Raising a lower bound with batches of operators: 8 electrons in 7 orbitals of uracil with its O1–C2 bond stretched to 1.65 Å

Uracil (C₄H₄N₂O₂, SMILES O=c1cc[nH]c(=O)[nH]1, with its heavy atoms numbered from the left), with its O1–C2 bond stretched from 1.21 to 1.65 Å. It lies in the xy plane. Bond lengths in Å: C2–N8 1.40. We keep 8 electrons in 7 localized RHF/6-31G orbitals, and freeze the other 50. Filled in the mean field: 1 = σ(C2–N8), 2 = σ(O1–C2), 3 = pz(N8), 4 = p(O1). Empty: 5 = pz(C2), 6 = σ*(O1–C2), 7 = σ*(C2–N8).

Let a_p and b_p remove an up and a down electron from orbital p, and E_pq = a_p†a_q + b_p†b_q. Then H = Σ h_pq E_pq + ½ Σ (pq|rs) (E_pq E_rs − δ_qr E_ps) is defined by these rounded integrals, with h_pq = h_qp and (pq|rs) = (qp|rs) = (rs|pq). Any others are set to zero. That can drop small repulsion integrals, apart from their mean field, which we add to h. With that and the rounding, this H is only a model of the active space. Energies are in millihartree.
h11 = −4059, h22 = −3593, h33 = −3109, h44 = −3018, h55 = −2894, h66 = −3032, h77 = −2943, h12 = −107, h14 = 8, h16 = 32, h17 = 35, h24 = 42, h26 = 4, h27 = −88, h35 = −18, h47 = 18, h67 = 104
(11|11) = 775, (11|22) = 383, (11|33) = 544, (11|44) = 243, (11|55) = 465, (11|66) = 345, (11|77) = 688, (22|22) = 644, (22|33) = 276, (22|44) = 498, (22|55) = 459, (22|66) = 607, (22|77) = 434, (33|33) = 565, (33|44) = 200, (33|55) = 357, (33|66) = 253, (33|77) = 497, (44|44) = 746, (44|55) = 312, (44|66) = 601, (44|77) = 269, (55|55) = 508, (55|66) = 420, (55|77) = 498, (66|66) = 669, (66|77) = 388, (77|77) = 678
(12|12) = 13, (13|13) = 55, (15|15) = 20, (16|16) = 12, (17|17) = 165, (23|23) = 4, (24|24) = 24, (25|25) = 36, (26|26) = 181, (27|27) = 25, (35|35) = 59, (37|37) = 23, (45|45) = 4, (46|46) = 29, (47|47) = 9, (56|56) = 26, (57|57) = 33, (67|67) = 21
(11|12) = 14, (11|14) = 13, (11|16) = 22, (11|17) = −59, (11|24) = −12, (11|26) = −100, (11|27) = 37, (11|35) = −28, (11|47) = −30, (11|67) = −26, (22|12) = 11, (22|14) = −10, (22|16) = −25, (22|17) = 85, (22|26) = −22, (22|27) = −8, (22|35) = 60, (22|47) = 5, (22|67) = 6, (33|14) = 12, (33|16) = 18, (33|17) = −107, (33|24) = −9, (33|26) = −53, (33|27) = 25, (33|35) = −88, (33|47) = −21, (33|67) = −22, (44|12) = −6, (44|14) = −6, (44|16) = −27, (44|17) = 31, (44|26) = 168, (44|27) = −7, (44|35) = 29, (44|47) = 53, (55|12) = 13, (55|17) = 70, (55|26) = −95, (55|35) = 50, (55|47) = −12, (55|67) = 5, (66|14) = −7, (66|16) = −27, (66|17) = 70, (66|26) = 83, (66|27) = −7, (66|35) = 51, (66|47) = 26, (66|67) = 6, (77|12) = 12, (77|14) = 7, (77|16) = 16, (77|17) = −10, (77|24) = −6, (77|26) = −116, (77|27) = 22, (77|35) = −7, (77|47) = −27, (77|67) = −12
(12|16) = −9, (12|17) = 13, (12|24) = −6, (12|26) = −15, (12|27) = 14, (12|35) = 6, (12|67) = −12, (13|15) = 4, (13|25) = 13, (13|37) = −22, (13|56) = −9, (13|57) = 29, (14|17) = −11, (14|35) = −6, (15|23) = 5, (15|25) = 13, (15|36) = −4, (15|37) = 14, (15|56) = −10, (15|57) = 18, (16|17) = −14, (16|26) = −9, (16|27) = −9, (16|35) = −8, (16|67) = 9, (17|26) = −37, (17|27) = −7, (17|35) = 76, (17|47) = 4, (17|67) = 16, (23|25) = 11, (23|56) = −8, (23|57) = 5, (24|27) = −8, (24|46) = 22, (24|67) = 9, (25|36) = −8, (25|37) = 4, (25|56) = −26, (25|57) = 15, (26|35) = −19, (26|47) = 30, (27|35) = −6, (27|67) = −21, (35|67) = 9, (36|56) = 7, (56|57) = −11

E₀ is the lowest energy of this finite-basis H for 8 electrons with total spin 0. ⟨H⟩ is linear in the moments γ_pq = ⟨E_pq⟩ and Γ(pq|rs) = ⟨E_pq E_rs⟩ − δ_qr γ_ps, the spin-free one- and two-electron reduced density matrices (RDMs). As H is real, we can take the state to be real, with γ_pq = γ_qp and Γ(pq|rs) = Γ(rs|pq) = Γ(qp|sr). Minimizing ⟨H⟩ over all values of the moments that meet a chosen set of necessary conditions is a semidefinite program, and gives a lower bound (the variational 2-RDM method, or bootstrap).

Our operators are the excitations E_pq, the triplet excitations M_pq = √6 b_p†a_q, the singlet pairs S_pq = b_q a_p + b_p a_q, the triplet pairs T_pq = √6 a_q a_p, the hole pairs S† and T†, and c_p = √2 a_p and c†. The square roots only clear fractions. Averaging a state over all directions of its spin leaves γ and Γ unchanged, so we always do so, for trial states too. Then γ and Γ determine the averages of our operators' products.

The N-representability conditions that we impose are:
- Sum rules, two for the number of electrons and one for the total spin: Σ γ_pp = 8, Σ_r Γ(pq|rr) = 7γ_pq and Σ_r Γ(pr|rq) = −2γ_pq.
- Box bounds: 0 ≤ γ_pp ≤ 2, 0 ≤ Γ(pp|qq) ≤ 4, and any other γ is within ±1 and Γ within ±2.
- ⟨A†A⟩ ≥ 0 for each single operator A above.
- The square O†O has ⟨O†O⟩ ≥ 0 for every real combination O of the operators in a chosen basis, so that their moment matrix ⟨A†B⟩ is positive semidefinite. It has a block for each type of operator, and the constant 1 counts as type E. Complete blocks give the P (S, T), Q (S†, T†) and G (E, M) conditions.

This H is small enough to diagonalize, so we do that first. To make a trial state, we take the main kets of the exact lowest state, and optimize and round their amplitudes. This trial state, which we don't normalize, gives an upper bound. In its kets, pq creates the singlet pair a_p†b_q† + a_q†b_p†, and pp creates a_p†b_p†.
ψ = 200|11 22 33 44⟩ − 27|11 33 44 66⟩ − 13|22 33 44 77⟩ − 10|11 22 44 55⟩ − 8|11 22 33 66⟩ + 7|11 22 35 44⟩ − 6|17 22 35 44⟩ − 5|11 33 44 55⟩ + 4|11 26 33 44⟩ − 4|11 26 33 47⟩ − 3|11 23 44 56⟩ + 3|17 26 33 44⟩ − 2|11 22 33 47⟩ − 2|11 22 44 77⟩ + 2|11 27 35 44⟩ − 2|11 33 44 77⟩ + 2|12 33 44 55⟩ − 2|12 33 44 66⟩ + 2|13 22 44 57⟩ + 2|17 22 44 55⟩ − 2|22 33 44 55⟩ + 2|33 44 66 77⟩ − |11 35 44 66⟩ + |11 44 55 66⟩ + |16 22 35 44⟩ + |16 27 33 44⟩ + |17 35 44 66⟩ + |22 33 44 67⟩
Its energy is U ≈ −16501.460, and its correlation energy, counted from its first ket, is 57. The orbitals hold 1.98, 1.96, 1.99, 2.00, 0.02, 0.04 and 0.02 electrons, each rounded separately. By the gap we mean U minus the lower bound, and by a gain or loss a rise or fall of the lower bound. We also solve with complete blocks beforehand, and use that bound and E₀ to judge our progress and decide when to stop.

We start with these operators in the basis:
Complete blocks: E, M
The bound is then −16527.89.

For a large molecule, one solve for each operator is too slow, so here we add batches of up to 9. A candidate is an operator or small group that would give its block a negative eigenvalue at the minimizer, and its square is that of the lowest eigenvector. In each round we shortlist up to 80 candidates, by cheap estimates that use ψ. Choices are made before rounding, and ties or very near ties are broken arbitrarily. Gains, losses and computed bounds follow from the rounded gaps, so a very small gain or loss shows as zero. Moments, matrix entries, weights and other diagnostics are each rounded from unrounded values, so they can disagree in the last digits, or show as zero when small. Numbers are computed in floating point unless they are called proved. Proved bounds are rounded outwards, and the windows between them come from the printed numbers, as do percentages. By the minimizer we mean the optimal moments, taken near their analytic centre if they aren't unique.

If a square averages to −v at the minimizer, forcing it up to zero should raise the bound by about kv²/2, where k is its stiffness. A new operator often gains more than that, since it allows other squares too. One extra solve gives the stiffness of every square: 1/k = gᵀ(∇²Φ)⁻¹g, where g is the gradient of that average with respect to the independent moments, and Φ = −μ Σ log det is the interior-point solver's barrier, summed over the blocks and scalar inequalities, at the central path's point with μ = gap/200.

Candidates can overlap, if they push the minimizer the same way. With C_ij = g_iᵀ(∇²Φ)⁻¹g_j, the overlap of two is C_ij/√(C_ii C_jj), and a batch's joint estimate is the maximum of w·v − wᵀCw/2 over weights w ≥ 0. We fill batches in several ways: by violation per operator, by estimate per operator, by whatever adds most to the joint estimate per operator, and by estimate within each of the two most promising blocks, if that gives a full batch that is new. To offset the factors √6, we divide the violations in blocks M, T and T† by 3 before comparing them. We then solve again for each batch and keep the best. The gains of single candidates and pairs are shown only for comparison, and the pairs are mostly those with the lowest and highest overlaps.

The dual solution is a certificate: it writes ⟨H⟩ as the bound plus nonnegative terms, such as weighted squares. A term's slack is its value in ψ, so the slacks add up to the gap and show where the bound, or ψ, falls short. In a tight certificate, an operator's square can therefore have a large weight only if the operator nearly annihilates ψ. A certificate's split into squares isn't unique, so squares that we quote in different places can come from different splits.

Round 1. The gap is 26.43.
Terms with most slack, taking at most one from each block: the square of E26 − 0.82 E55 − 0.78 E77 + 3.88 + … with weight 268 has 5; the square of M46 + 0.58 M27 − 0.42 M66 − 0.3 M22 + … with weight 24 has 1.7.
The off-diagonal moments that lower the minimizer's energy most, relative to ψ, are Γ(26|26) = −0.33 (−0.26 in ψ; coefficient 181 in ⟨H⟩, counting every term with this moment), Γ(25|25) = −0.29 (−0.05 in ψ; coefficient 36 in ⟨H⟩), Γ(17|17) = −0.18 (−0.13 in ψ; coefficient 165 in ⟨H⟩) and Γ(26|44) = 0.046 (0.069 in ψ; coefficient 336 in ⟨H⟩).
The candidates in any of the batches:
add | lowest eigenvector of the enlarged matrix | eigenvalue −v | eigenvector's square in ψ | k | kv²/2 | gain
S22, S44, S55, S66 | 0.7 S55 + 0.7 S66 + 0.2 S22 + 0.1 S44 | −0.20 | 0.10 | 94 | 1.9 | 3.90
S22†, S44†, S55†, S66† | 0.7 S44† + 0.7 S22† + 0.2 S66† + 0.2 S55† | −0.22 | 0.11 | 110 | 2.7 | 7.77
S33†, S55† | S33† + 0.1 S55† | −0.036 | 0.010 | 2300 | 1.5 | 1.26
S44†, S66† | S44† + 0.1 S66† | −0.058 | 0.026 | 1400 | 2.4 | 2.69
Some pairs of them:
one | other | overlap | gain from both
S22, S44, S55, S66 | S22†, S44†, S55†, S66† | 0.52 | 7.97
S22, S44, S55, S66 | S33†, S55† | 0.05 | 4.59
S22, S44, S55, S66 | S44†, S66† | 0.22 | 5.45
The batches:
filled by | candidates | sum of estimates | joint estimate | gain
most violated | S22†, S44†, S55†, S66†; S22, S44, S55, S66 | 4.6 | 2.9 | 7.97
highest estimates | S44†, S66†; S33†, S55†; S22, S44, S55, S66 | 5.8 | 4.7 | 6.05
best joint estimate | S44†, S66†; S33†, S55†; S22, S44, S55, S66 | 5.8 | 4.7 | 6.05
We keep S22, S44, S55, S66, S22†, S44†, S55† and S66†.

Round 2. The gap is 18.46.
Slack in each block or other part of the certificate, leaving out any that rounds to zero: single operators 0.3, E 12.3, M 5.0, S 0.1, S† 0.8.
Off the diagonal, the energy is lowered most by Γ(17|17) = −0.17 (−0.13 in ψ; coefficient 165 in ⟨H⟩), Γ(26|26) = −0.294 (−0.263 in ψ; coefficient 181 in ⟨H⟩) and Γ(27|27) = −0.18 (−0.02 in ψ; coefficient 25 in ⟨H⟩).
The candidates in any of the batches:
add | eigenvector | −v | in ψ | k | kv²/2 | gain
S11, S77 | 0.7 S77 + 0.6 S66 + 0.3 S55 + 0.2 S22 + … | −0.12 | 0.053 | 250 | 1.8 | 2.53
S14 | 0.9 S66 + 0.4 S55 + 0.2 S22 + 0.03 S14 + … | −0.0019 | 0.0090 | 1100 | <0.01 | 0.02
S17 | 0.9 S66 + 0.4 S55 + 0.2 S22 − 0.1 S17 + … | −0.00043 | 0.0072 | 1200 | <0.01 | 0.01
S26 | 0.7 S26 − 0.6 S55 − 0.4 S66 − 0.1 S22 + … | −0.013 | 0.012 | 650 | 0.05 | 0.12
S27 | 0.7 S66 + 0.5 S55 − 0.5 S27 + 0.1 S22 + … | −0.0018 | 0.012 | 1300 | <0.01 | 0.02
S33 | 0.8 S55 + 0.6 S66 + 0.1 S22 + 0.06 S33 + … | −0.0068 | 0.010 | 540 | 0.01 | 0.02
S35 | 0.8 S66 + 0.5 S55 + 0.3 S35 + 0.2 S22 + … | −0.0027 | 0.0071 | 750 | <0.01 | 0.02
S46 | 0.9 S66 + 0.4 S55 + 0.2 S22 − 0.04 S46 + … | −0.000047 | 0.0076 | 1200 | <0.01 | 0.00
S11† | 0.7 S11† + 0.6 S22† + 0.2 S44† + 0.2 S66† + … | −0.063 | 0.045 | 240 | 0.48 | 0.79
S11†, S77† | 0.7 S11† + 0.6 S22† + 0.3 S44† + 0.2 S66† + … | −0.13 | 0.053 | 180 | 1.5 | 3.09
S12† | 0.9 S22† + 0.4 S12† − 0.3 S44† + 0.1 S66† + … | −0.0039 | 0.010 | 3200 | 0.02 | 0.11
S14† | 0.8 S22† + 0.6 S14† + 0.1 S66† + 0.06 S44† + … | −0.016 | 0.0066 | 580 | 0.07 | 0.13
S16† | 0.7 S44† − 0.7 S16† − 0.3 S22† + … | −0.0074 | 0.0076 | 920 | 0.03 | 0.09
S26† | 0.8 S44† + 0.7 S26† − 0.07 S22† + 0.04 S66† + … | −0.027 | 0.0033 | 750 | 0.27 | 0.34
S33† | 0.9 S33† + 0.4 S22† − 0.2 S44† + 0.1 S55† + … | −0.028 | 0.010 | 170 | 0.07 | 0.46
S35† | 0.6 S44† − 0.6 S22† + 0.5 S35† − 0.06 S66† + … | −0.0066 | 0.0052 | 450 | 0.01 | 0.06
S47† | 0.8 S44† + 0.4 S47† + 0.4 S22† + 0.1 S66† + … | −0.0078 | 0.0029 | 1400 | 0.04 | 0.24
S77† | 0.9 S22† + 0.5 S44† + 0.2 S66† + 0.1 S77† + … | −0.041 | 0.041 | 1100 | 0.92 | 1.95
T17†, T26†, T35† | 0.7 T35† + 0.6 T17† − 0.4 T26† | −0.0089 | 0.0014 | 1200 | 0.05 | 0.30
Some pairs of them:
one | other | overlap | gain from both
S14 | S46 | 0.93 | 0.02
S17 | S46 | 0.97 | 0.01
S33† | T17†, T26†, T35† | −0.25 | 0.92
S47† | S77† | −0.01 | 2.07
The batches:
filled by | candidates | sum of estimates | joint estimate | gain
most violated | S11†, S77†; S11, S77; S33†; S26†; S14†; S26; S47† | 3.80 | 2.7 | 5.14
highest estimates | S77†; S11, S77; S11†; S26†; S14†; S33†; S26; S47† | 3.70 | 2.5 | 5.14
best joint estimate | S77†; S11, S77; S26†; S11†; S33†; T17†, T26†, T35† | 3.59 | 2.5 | 5.48
block S only | S11, S77; S26; S33; S35; S27; S14; S17; S46 | 1.86 | 1.9 | 3.50
block S† only | S77†; S11†; S26†; S14†; S33†; S47†; S16†; S12†; S35† | 1.91 | 1.8 | 4.92
We keep S11, S77, S11†, S26†, S33†, S77†, T17†, T26† and T35†. To see why S77 and S11 go together, note that S77|22 33 44 77⟩ = S11|11 22 33 44⟩. These kets have amplitudes −13 and 200 in ψ, so they cancel in S77 + 0.065 S11. Its square averages to 0.0010 in ψ, against 0.017 for S77 alone. The new certificate has S11 in the square of S77 + 0.49 S55 + 0.48 S66 + 0.09 S11 + …, with weight 25, and its cross terms with S11 supply 4.4 of the coefficient 12 of Γ(16|16) in ⟨H⟩.

Round 3. The gap is 12.98.
Slack by part: E 8.6, M 2.9, S 0.4, S† 0.9, T† 0.2.
Terms with most slack: the square of E11 + 0.94 E77 − 0.85 E26 − 4.08 + … with weight 330 has 2.5; the square of S22† + 0.68 S33† + 0.52 S11† + 0.27 S44† + … with weight 43 has 0.7; the square of M22 + 0.79 M66 − 0.72 M77 − 0.55 M11 + … with weight 23 has 0.6.
Off the diagonal, the energy is lowered most by Γ(17|35) = −0.164 (−0.136 in ψ; coefficient 152 in ⟨H⟩), Γ(17|17) = −0.151 (−0.128 in ψ; coefficient 165 in ⟨H⟩) and Γ(26|47) = −0.14 (−0.08 in ψ; coefficient 60 in ⟨H⟩).
The candidates in any of the batches:
add | eigenvector | −v | in ψ | k | kv²/2 | gain
S12 | 0.7 S55 − 0.6 S66 + 0.4 S77 + 0.09 S12 + … | −0.0087 | 0.018 | 590 | 0.02 | 0.07
S14 | S77 + 0.3 S55 + 0.08 S11 + 0.016 S14 + … | −0.00051 | 0.0060 | 5500 | <0.01 | 0.01
S17 | 0.8 S66 + 0.4 S17 + 0.4 S55 + 0.2 S77 + … | −0.0053 | 0.0089 | 2200 | 0.03 | 0.11
S26 | 0.6 S26 − 0.6 S77 − 0.5 S55 − 0.2 S66 + … | −0.021 | 0.010 | 910 | 0.20 | 0.38
S27 | 0.9 S77 − 0.3 S66 + 0.2 S55 − 0.2 S27 + … | −0.00042 | 0.0039 | 2600 | <0.01 | 0.01
S33 | 0.7 S77 + 0.7 S55 − 0.1 S66 + 0.07 S33 + … | −0.015 | 0.0080 | 1300 | 0.15 | 0.35
S35 | 0.8 S77 + 0.5 S55 + 0.4 S35 − 0.1 S66 + … | −0.0067 | 0.0055 | 1400 | 0.03 | 0.13
S46 | 0.9 S77 + 0.2 S55 − 0.2 S66 − 0.1 S46 + … | −0.00038 | 0.0043 | 2800 | <0.01 | 0.00
S47 | 0.7 S66 + 0.5 S77 + 0.4 S55 + 0.1 S47 + … | −0.00035 | 0.010 | 5800 | <0.01 | 0.00
S12† | 0.7 S12† + 0.6 S33† + 0.3 S22† + 0.2 S11† + … | −0.015 | 0.013 | 1100 | 0.12 | 0.27
S14† | 0.6 S14† − 0.5 S44† − 0.5 S22† + 0.3 S33† + … | −0.0049 | 0.0021 | 610 | 0.01 | 0.02
S16† | 0.6 S16† + 0.6 S33† + 0.5 S11† − 0.3 S44† + … | −0.0074 | 0.0086 | 1400 | 0.04 | 0.11
S17† | 0.6 S33† − 0.5 S22† − 0.5 S17† − 0.3 S44† + … | −0.0052 | 0.0053 | 3900 | 0.05 | 0.12
S24† | 0.8 S11† − 0.4 S33† − 0.3 S24† − 0.2 S44† + … | −0.0022 | 0.0016 | 1100 | <0.01 | 0.01
S35† | 0.6 S33† − 0.6 S35† − 0.5 S44† + 0.3 S22† + … | −0.010 | 0.0047 | 480 | 0.02 | 0.26
S46† | 0.7 S33† + 0.6 S46† − 0.4 S11† + 0.2 S26† + … | −0.0057 | 0.0018 | 230 | <0.01 | 0.01
S47† | 0.7 S44† + 0.5 S47† + 0.3 S26† + 0.3 S22† + … | −0.0086 | 0.0021 | 1700 | 0.06 | 0.20
S67† | 0.6 S44† + 0.6 S11† − 0.5 S33† − 0.03 S67† + … | −0.0019 | 0.0056 | 7700 | 0.01 | 0.04
T15†, T25†, T36†, T37† | 0.8 T15† + 0.5 T37† + 0.3 T25† − 0.2 T36† | −0.012 | 0.015 | 2400 | 0.17 | 0.33
T15†, T25†, T37† | 0.8 T15† + 0.5 T37† + 0.3 T25† | −0.011 | 0.015 | 2500 | 0.15 | 0.25
T16† | 0.9 T17† + 0.4 T35† − 0.2 T16† − 0.2 T26† | −0.0014 | 0.0022 | 19000 | 0.02 | 0.08
Some pairs of them:
one | other | overlap | gain from both
S14 | S27 | 0.84 | 0.02
S17 | S12† | −0.01 | 0.36
S27 | S46 | 0.84 | 0.01
S12† | T16† | −0.15 | 0.37
The batches:
filled by | candidates | sum of estimates | joint estimate | gain
most violated | S26; S12†; S33; S35†; S12; S47†; S16†; S35; S46† | 0.64 | 0.51 | 1.69
highest estimates | S26; S33; S12†; S47†; S17†; T15†, T25†, T36†, T37† | 0.75 | 0.65 | 1.46
best joint estimate | S26; S12†; S17†; T16†; S33; S47†; T15†, T25†, T37† | 0.75 | 0.65 | 1.53
block S only | S26; S33; S17; S35; S12; S14; S47; S27; S46 | 0.43 | 0.32 | 1.37
block S† only | S12†; S47†; S17†; S16†; S35†; S67†; S14†; S46†; S24† | 0.31 | 0.29 | 1.24
We keep S12, S26, S33, S35, S12†, S16†, S35†, S46† and S47†. Note that S55|11 22 44 55⟩ = S33|11 22 33 44⟩. These kets have amplitudes −10 and 200 in ψ, so they cancel in S55 + 0.05 S33. Its square averages to 0.0044 in ψ, against 0.014 for S55 alone. The new certificate has S33 in the square of S55 + 0.91 S77 − 0.39 S26 + 0.07 S33 + …, with weight 22, and its cross terms with S33 supply 5.3 of the coefficient 23 of Γ(37|37) in ⟨H⟩.

Round 4. The gap is 11.29.
The candidates in any of the batches:
add | eigenvector | −v | in ψ | k | kv²/2 | gain
S17 | 0.7 S66 + 0.4 S17 − 0.3 S26 + 0.3 S55 + … | −0.0035 | 0.0063 | 3300 | 0.02 | 0.07
S24, S67 | 0.7 S67 − 0.5 S55 + 0.4 S77 + 0.2 S26 + … | −0.0073 | 0.0057 | 830 | 0.02 | 0.04
S46 | 0.7 S55 + 0.5 S77 + 0.3 S66 + 0.2 S46 + … | −0.0015 | 0.0082 | 1100 | <0.01 | 0.01
S47 | 0.6 S55 + 0.6 S66 − 0.4 S26 − 0.2 S47 + … | −0.0011 | 0.0054 | 2100 | <0.01 | 0.01
S67 | 0.6 S55 − 0.5 S67 − 0.5 S77 − 0.2 S26 + … | −0.0044 | 0.0054 | 900 | 0.01 | 0.03
S14† | 0.6 S14† − 0.6 S22† − 0.3 S44† − 0.2 S16† + … | −0.010 | 0.0023 | 500 | 0.03 | 0.05
S17† | 0.6 S22† + 0.5 S17† − 0.4 S33† − 0.4 S26† + … | −0.0065 | 0.0050 | 5000 | 0.11 | 0.17
S24† | 0.7 S46† + 0.5 S24† − 0.3 S11† − 0.3 S33† + … | −0.0061 | 0.0014 | 1100 | 0.02 | 0.08
S67† | 0.6 S33† − 0.4 S44† − 0.4 S12† + 0.04 S67† + … | −0.0026 | 0.0051 | 3600 | 0.01 | 0.04
T12† | 0.9 T17† + 0.4 T35† + 0.2 T26† + 0.1 T12† | −0.00025 | 0.0023 | 35000 | <0.01 | 0.01
T13†, T15†, T34†, T37† | 0.6 T34† − 0.5 T37† − 0.4 T15† − 0.4 T13† | −0.0077 | 0.0016 | 1200 | 0.04 | 0.06
T16† | 0.8 T17† + 0.6 T35† − 0.3 T16† − 0.2 T26† | −0.0028 | 0.0029 | 10000 | 0.04 | 0.17
T27† | 0.8 T17† + 0.5 T35† − 0.3 T26† + 0.08 T27† | −0.00082 | 0.0017 | 49000 | 0.02 | 0.07
T46† | 0.9 T17† + 0.3 T26† − 0.2 T46† + … | −0.00056 | 0.0027 | 8500 | <0.01 | 0.00
T47† | 0.7 T26† − 0.5 T17† − 0.5 T35† + 0.1 T47† | −0.00088 | 0.0032 | 9100 | <0.01 | 0.02
Some pairs of them:
one | other | overlap | gain from both
S17 | S14† | 0.23 | 0.10
S47 | T13†, T15†, T34†, T37† | 0.04 | 0.07
S14† | T47† | −0.19 | 0.08
T12† | T46† | 0.39 | 0.01
The batches:
filled by | candidates | sum of estimates | joint estimate | gain
most violated | S14†; S17†; S24†; S67; S17; S67†; S46; S47; T16† | 0.24 | 0.22 | 0.71
highest estimates | S17†; T16†; S14†; S24†; S17; T27†; S67†; S24, S67 | 0.27 | 0.25 | 0.80
best joint estimate | S17†; T16†; S24†; S14†; S24, S67; S67†; T47†; S17 | 0.25 | 0.25 | 0.73
block T† only | T16†; T27†; T13†, T15†, T34†, T37†; T47†; T46†; T12† | 0.10 | 0.09 | 0.39
We keep S17, S24, S67, S14†, S17†, S24†, S67†, T16† and T27†. The new certificate has S24 in the square of S55 − 0.88 S67 − 0.41 S66 − 0.04 S24 + …, with weight 7.7.

With 35 operators added, the bound is −16511.95 and the gap is 10.49. We stop here, because little is left to gain in this way.

To judge what completing one block would gain, we can add up kv²/2 over the negative eigenvectors that it would have at the last minimizer:
block | lowest eigenvalue | Σ kv²/2 | gain
S | −0.0035 | 0.02 | 0.10
S† | −0.0069 | 0.10 | 0.19
T | 0.0043 | 0 | 0.00
T† | −0.011 | 0.18 | 0.57
Completing every block, which gives all of P, Q and G, would leave a gap of 9.57. Adding the T1 and T2 conditions as well, ⟨O†O + OO†⟩ ≥ 0 for every cubic O, would leave 1.468.

The sum-of-squares certificate for the conditions that we chose, rounded to rational numbers and verified in exact arithmetic, proves E₀ ≥ −16511.95. These are some of its main squares:
weight | operator | slack
515 | E17 − 0.23 E33 + 0.22 E35 + 0.59 + … | 1.0
399 | E11 + 0.94 E77 + 0.69 E33 − 3.61 + … | 1.9
232 | E26 − 0.37 E55 − 0.25 E22 + 0.73 + … | 1.6
106 | M17 + 0.36 M35 − 0.12 M16 − 0.1 M77 + … | 0.3
75 | S22† + 0.2 S44† − 0.2 S26† + 0.15 S66† + … | 0.4
29 | S66 + 0.35 S55 + 0.32 S77 − 0.31 S26 + … | 0.2
Since E17 puts an electron into the nearly full σ(C2–N8), it nearly annihilates ψ, and its square averages to only 0.020 there.
The sum E11 + E77 counts the electrons in σ(C2–N8) and σ*(C2–N8) together, and that number fluctuates much less than its parts: its variance is 0.0038 in ψ, against 0.023 for E11 alone.
Since E26 puts an electron into the nearly full σ(O1–C2), it nearly annihilates ψ, and its square averages to only 0.042 there.

With the trial state, we have proved −16511.95 ≤ E₀ ≤ −16501.46, a window of 10.49, or 18% of ψ's correlation energy. Our earlier diagonalization gave E₀ ≈ −16502.78, so the lower bound is off by 9.17 and the upper by 1.32.